Is there a gap in a four-state chain with the moves 03 ↔ 31, 11 ↔ 20 and 22 ↔ 33?

Each site of an infinite chain has the states |0⟩, |1⟩, |2⟩, |3⟩, and H = Σhᵢ, where hᵢ acts on 2 consecutive sites as P₁ + P₂ + P₃ + P₄, with orthogonal projectors on
P₁: 2|03⟩ − |31⟩
P₂: 2|11⟩ − 3|20⟩
P₃: 3|22⟩ − 2|33⟩
P₄: the span of |02⟩, |30⟩, |32⟩
Bound Δ, the infimum of the positive spectrum over all finite defects and domain walls between zero-energy states.

All bounds are rounded outwards (lower ones down, upper ones up). The percentage width comes from the printed bounds, as does the percentage after “at least”, which is rounded down.

Up to period 3, the repeating patterns on which no term acts are 0, 01, 12 and 001.

Upper bounds. H maps a finite defect in such patterns only to other shapes and positions of it, and any positive level among these is at least Δ. A search of hundreds of defects for low levels gave these examples:
- …000 103 000… and …000 131 000… form a closed class, which stays in place. On it 5H = [[9,−2], [−2,1]]. Here the lowest level is (5 − 2√5)/5 ≤ 0.1056.
- …000 1221 000…, …000 1331 000… and …000 1303 000… form a closed class, which stays in place. On it 65H = [[45,−30,0], [−30,33,−26], [0,−26,182]]. Here the lowest level is at most 0.09310, a root of 65x³ − 260x² + 217x − 18.
- …1212 000…, …2121 11 000…, …1212 201 000… and …2121 3301 000… form a closed class, which stays in place. On it 13H = [[9,−6,0,0], [−6,8,−6,0], [0,−6,18,−6], [0,0,−6,17]]. Here the lowest level is at most 0.0795245, a root of 2197x⁴ − 8788x³ + 11245x² − 4914x + 324.

On 3 sites, h₁+h₂ splits the strings on which it acts into connected classes. Those with the lowest nonzero levels are:
003 031 311 320: [[52,−26,0,0], [−26,65,−26,0], [0,−26,33,−30], [0,0,−30,110]]/65, characteristic polynomial 325x⁴ − 1300x³ + 1653x² − 706x + 64, eigenvalues 0.123, 0.621, 1.38, 1.88
011 020 (and 1 more with this spectrum): [[4,−6], [−6,22]]/13, characteristic polynomial 13x² − 26x + 4, eigenvalues (13 − 3√13)/13, (13 + 3√13)/13
022 033 313: [[110,−30,0], [−30,72,−26], [0,−26,13]]/65, characteristic polynomial (x − 1)(65x² − 130x + 4), eigenvalues (65 − √3965)/65, 1, (65 + √3965)/65
030 310 (and 1 more with this spectrum): [[9,−2], [−2,1]]/5, characteristic polynomial 5x² − 10x + 1, eigenvalues (5 − 2√5)/5, (5 + 2√5)/5
211 220 330 (and 2 more with this spectrum): [[4,−6,0], [−6,18,−6], [0,−6,17]]/13, characteristic polynomial (x − 1)(169x² − 338x + 36), eigenvalues (13 − √133)/13, 1, (13 + √133)/13
221 303 331: [[45,0,−30], [0,117,−26], [−30,−26,33]]/65, characteristic polynomial (x − 1)(65x² − 130x + 9), eigenvalues (65 − 2√910)/65, 1, (65 + 2√910)/65

Lower bounds. Let εₘ be the least nonzero level of m consecutive terms with open ends. Terms more than 1 apart commute, so their products are ≥ 0, and ‖h‖ ≤ 1. Squaring the block and adding its translates, as Knabe did, then gives Δ ≥ (mεₘ − 1)/(m − 1), which no length below makes positive. More flexibly, a semidefinite program makes Σᵢⱼhᵢhⱼ/(m − |i − j|) − γΣhᵢ/m + Y⊗1 − 1⊗Y ≥ 0 on the block, where Y acts on the excited states of m − 1 terms, within each class of strings that they connect. Over all translates Y cancels and only distant products are missing, so H² ≥ γH and Δ ≥ γ.
m | largest matrix | εₘ ≥ | in the class of | unknowns in Y | γ | seconds
2 | 4 | 0.0312 | 022 | 6 | fails (≈ −0.82) | 0.03
3 | 7 | 0.0272 | 1122 | 74 | fails (≈ −0.22) | 0.08
4 | 13 | 0.0239 | 11122 | 496 | 0.0629 | 1
5 | 24 | 0.0295 | 121113 | 2999 | 0.0795244 | 7

What mattered at m = 4. Each version of that inequality is limited by a worst block state (uncertified), whose products at distance 0, 1, … add up to about the best γ, in units of its energy. With Y = 0 it has 33, 40, 17, 10% of its energy on successive terms, whereas Y forces equal shares.
version | % of its energy in the leading parts of h | products by distance | γ
Y = 0 | P₂: 46, P₃: 33, P₄: 11, P₁: 10 | 1.000, −1.294, ≈0, ≈0 | none
no products beyond distance 1 | P₄: 50, P₂: 50 | 1.000, −1.310 | none
full | P₃: 37, P₂: 36, P₄: 19, P₁: 8 | 1.0000, −0.9529, 0.0119, 0.0040 | 0.0629

So 0.0795244 ≤ Δ ≤ 0.0795245, a width of under 0.001% of the upper bound. The level ε₅ ≤ 0.0296, with ≈0, 33, 40, 17, 10% of its energy on successive terms, lies at least 62% below Δ: the ends put it inside the bulk gap.